Consistent marginals for a spin-½ chain with XXX, XZ and Z terms

Each site n ∈ ℤ has a spin ½, with Pauli matrices Xₙ, Yₙ, Zₙ, and

H = Σₙ [XₙXₙ₊₁Xₙ₊₂ − 0.75 XₙZₙ₊₁ + 0.5 Zₙ].

Bound the ground-state energy per site, e, by requiring a cluster's density matrix to look translation invariant.

Gaps and percentages come from the printed, rounded numbers, unless stated otherwise.

On sites 1, 2, 3, sharing each term equally among its copies gives

K = X₁X₂X₃ − (3/8) (X₁Z₂ + X₂Z₃) + (1/6) (Z₁ + Z₂ + Z₃),

whose translates add up to H. The lowest of the 8 levels of K is −1.3382. So e ≥ −1.3382 (bounds are verified and rounded outwards). Averaged over translations, the true state has the same reduced density matrix (marginal) on sites 1, 2 and on 2, 3, and minimizing ⟨K⟩ under that condition raises the bound to −1.2790. To see what matters, each row below requires one more operator to have the same mean on all its copies in the cluster. Each was picked for its gain and simplicity, from up to 13 tried at that step.

operator | copies' means in the previous optimal density matrix | e ≥ | part of the full gain so far | lost if only this row is dropped (from unrounded values)
Zₙ | −0.43, −0.43, −0.66 | −1.3037 | 58% | 7%
Xₙ | −0.64, −0.47, −0.18 | −1.2967 | 70% | 42%
XₙXₙ₊₁ | 0.61, 0.48 | −1.2843 | 91% | 29%
XₙZₙ₊₁ | 0.420, 0.341 | −1.2790 | 100% | 9%

The multipliers of these conditions add terms that cancel between translates. Rounded, they give the certificate

K′ = X₁X₂X₃ − 0.25 X₁Z₂ − 0.5 X₂Z₃ + 0.04 Z₁ + 0.27 Z₂ + 0.19 Z₃ − 0.27 X₁ − 0.16 X₂ + 0.43 X₃ + 0.33 X₁X₂ − 0.33 X₂X₃.

The lowest of the 8 levels of K′ is −1.2792. So e ≥ −1.2792. The last row's −1.2790 uses the multipliers before rounding, in a separate certificate.

Matrix-product states of bond dimension χ give e ≤ −1.2464 (χ = 2), −1.247889 (χ = 4) and −1.247890 (χ = 8 to 32). The best product state found has −1.245114, so the correlation energy is about 0.002776. The table's three lower bounds impose no condition, equal means for the terms of H, and equal marginals. The gap from the third to −1.247890 is given relative to the correlation energy.

cluster | states | no condition | terms of H | marginals | gap | time
1, 2, 3 | 8 | −1.3382 | −1.3037 | −1.2790 | 11× | 0.3 s
1…4 | 16 | −1.295 | −1.260 | −1.2527 | 173% | 0.01 s
1…5 | 32 | −1.290 | −1.2528 | −1.24877 | 32% | 0.02 s
1…6 | 64 | −1.284 | −1.2500 | −1.24816 | 9.7% | 0.1 s
1…7 | 128 | −1.281 | −1.24911 | −1.247941 | 1.8% | 2 s

Hence −1.247941 ≤ e ≤ −1.247890. The lower bound comes from the marginals on sites 1…7, by a separate certificate that is not printed. On sites 1…7, operators outside H close 96% of the gap left at −1.24911.

uncertified mean | optimum on 3 spins | on 7 | trial state
XₙXₙ₊₁Xₙ₊₂ | −0.782 | −0.778 | −0.778
XₙZₙ₊₁ | 0.336 | 0.363 | 0.362
Zₙ | −0.490 | −0.396 | −0.396
Xₙ | −0.706 | −0.916 | −0.916
XₙXₙ₊₁ | 0.635 | 0.840 | 0.841

The optimum has entropy under 0.01 bits on sites 1, 2, 3 but 0.37 on 1, 2, a drop that no translation-invariant state can have. On 1…7 the drop is 0.011 bits.

With coefficient g on O = Zₙ, equal marginals within sites 1…6 and freshly optimized trial states with χ ≤ 16 give:

g | e ≥ | e ≤ | product state | gap | ⟨O⟩ at the optimum | in the trial state
0.25 | −1.159514 | −1.159427 | −1.157918 | 5.8% | −0.313 | −0.313
0.5 | −1.24816 | −1.247890 | −1.245114 | 9.7% | −0.397 | −0.396
0.75 | −1.35888 | −1.35802 | −1.35139 | 13% | −0.490 | −0.486
1 | −1.4936 | −1.4916 | −1.4771 | 14% | −0.588 | −0.583
1.5 | −1.8336 | −1.8297 | −1.7892 | 9.6% | −0.762 | −0.761